Ten strictly correlated electrons in a power-law cloud

In continuous three-dimensional space, ten electrons have a density ρ ∝ (1 + r²/4)⁻⁴. Pairs at distance d repel with w = exp(−d/5)/d. V is the least mean repulsion of any plan, a joint distribution of the 10 positions with density ρ.

Bounds on V are rounded outwards (lower ones down, upper ones up), and percentages come from the printed numbers unless stated otherwise.

A first bound uses only ∫r²ρ = 10·4 = 40. As Σ_{i<j} d² = 10Σ|r_i|² − |Σr_i|², the mean d² of the 45 pairs is at most (2/9)·40 ≈ 8.89, and since w is falling and convex in d², V is at least 45 times w at that d²: V ≥ 8.3.

Upper bounds. The mean number N(r) within r is 1, 2, … at r = 0.672, 0.900, 1.09, 1.28, 1.48, 1.70, 1.96, 2.33, 2.95. Cut ρ into 2000 thin shells of equal weight, deal them into 200 equally likely configurations, optimize each one's angles and rotate it at random. Placing electrons at N(r) = t, 1 + t, 2 + t, … for 0 < t < 1 gives V ≤ 13.307, the zigzag t, 2 − t, 2 + t, 4 − t, 4 + t, … gives 13.246, and annealing the deal gives 13.233 (16 s).

Lower bounds. Suppose w ≥ g = u(r) + u(r′) + Σ_{l≤L} K_l(r, r′) P_l(cos θ) at all radii and mutual angles θ, where each kernel K_l is positive semidefinite. Summed over all pairs and self-pairs, its term is a sum of squared multipole moments, which average at least those of ρ (zero for l > 0). So V ≥ 9∫ρu + ½∬ρρK₀ − ½Σ∫ρK_l(r, r). A semidefinite program finds g in 18 radial splines, and interval arithmetic checks it everywhere, lowering it slightly where needed. Gaps to the best plan are relative to its repulsion:
L | unknowns | V ≥ | gap | time | g at r = r′ = 1.5
0 | 171 | 8.886 | 33% | 5 s | 0.183
1 | 342 | 12.548 | 5.2% | 6 s | 0.305 + 0.175 cos θ
2 | 513 | 13.092 | 1.1% | 12 s | 0.345 + 0.235 cos θ + 0.074 P₂
3 | 684 | 13.192 | 0.31% | 12 s | 0.365 + 0.272 cos θ + 0.116 P₂ + 0.030 P₃
4 | 855 | no gain | 0.31% | 15 s | 0.366 + 0.272 cos θ + 0.116 P₂ + 0.030 P₃
Terms of g under 0.0005 in size are left out.

So 13.192 ≤ V ≤ 13.233. What follows is uncertified. In the best plan, multipole fluctuations account for 5% of the unrounded gap (l = 2). The rest is any other l, w − g on the plan's pairs, and discretization.

The bound's derivative approximates the Kantorovich potential v = δV/δρ; a trap −v would balance the repulsion. The last three columns are averages over the best plan, for an electron at r and for the count within r:
r | N(r) | ρ | v − v(4.6) | outward force | distance to nearest neighbour | count's variance
0.37 | 0.20 | 0.89 | 4.05 | 0.98 | 1.2 | 0.16
0.55 | 0.59 | 0.76 | 3.84 | 1.3 | 1.2 | 0.24
0.81 | 1.57 | 0.55 | 3.45 | 1.6 | 1.2 | 0.31
1 | 2.51 | 0.42 | 3.13 | 1.7 | 1.3 | 0.66
1.2 | 3.58 | 0.30 | 2.79 | 1.7 | 1.3 | 0.36
1.4 | 4.62 | 0.21 | 2.47 | 1.6 | 1.4 | 0.46
1.6 | 5.58 | 0.14 | 2.16 | 1.5 | 1.5 | 0.42
1.8 | 6.42 | 0.094 | 1.88 | 1.3 | 1.6 | 0.44
2.1 | 7.42 | 0.052 | 1.52 | 1.1 | 1.8 | 0.50
2.5 | 8.36 | 0.023 | 1.11 | 0.90 | 2.0 | 0.26
3.4 | 9.38 | 0.0044 | 0.485 | 0.54 | 2.7 | 0.31
4.6 | 9.81 | 0.00065 | 0 | 0.30 | 3.7 | 0.16

How closely the rounded series for g follow w at r = r′ = 1.5 (rounded and not yet lowered, they can slightly exceed it):
θ | w | L = 1 | L = 2 | L = 4
15° | 2.361 | 0.474 | 0.639 | 0.757
30° | 1.103 | 0.457 | 0.595 | 0.684
45° | 0.692 | 0.429 | 0.530 | 0.582
60° | 0.494 | 0.393 | 0.453 | 0.474
75° | 0.380 | 0.350 | 0.376 | 0.380
90° | 0.308 | 0.305 | 0.308 | 0.308
105° | 0.261 | 0.260 | 0.255 | 0.260
120° | 0.229 | 0.218 | 0.218 | 0.229
150° | 0.193 | 0.153 | 0.188 | 0.193
180° | 0.183 | 0.130 | 0.184 | 0.180

Each program's dual is a relaxed pair distribution. In any plan 10 + 2⟨Σ_{i<j} P_l(cos θ)⟩ is a mean square, but these distributions need to keep it nonnegative only for l ≤ L:
l | L = 1 | L = 2 | L = 4 | plan
1 | 0.4 | 0.1 | 0.1 | 0.1
2 | −31 | 1.7 | 1.4 | 1.8
3 | 22 | −18 | 2.4 | 1.9
4 | 36 | 42 | 12 | 15
5 | −4 | −3 | 24 | 16
6 | −5 | 23 | 5 | 5

Some of the plan's configurations, as radii and angles from the outermost, with their repulsion before rounding:
3.5 at 0°, 3.2 at 97°, 2.0 at 132°, 1.7 at 115°, 1.5 at 93°, 1.3 at 49°, 1.2 at 142°, 1.1 at 66°, 1.0 at 50°, 0.29 at 124°: repulsion 13.2
4.6 at 0°, 2.6 at 91°, 1.8 at 139°, 1.8 at 138°, 1.7 at 62°, 1.3 at 77°, 1.3 at 76°, 0.98 at 23°, 0.84 at 128°, 0.43 at 104°: repulsion 13.1
5.3 at 0°, 2.3 at 86°, 2.0 at 72°, 1.8 at 158°, 1.6 at 128°, 1.4 at 90°, 1.2 at 59°, 1.1 at 21°, 0.70 at 116°, 0.52 at 103°: repulsion 13.0
7.2 at 0°, 2.2 at 84°, 2.2 at 82°, 1.6 at 161°, 1.5 at 127°, 1.4 at 90°, 1.3 at 56°, 1.2 at 18°, 0.59 at 102°, 0.57 at 100°: repulsion 12.8
6.1 at 0°, 2.3 at 86°, 2.1 at 76°, 1.7 at 163°, 1.6 at 124°, 1.4 at 94°, 1.2 at 54°, 1.1 at 23°, 0.65 at 110°, 0.54 at 100°: repulsion 12.9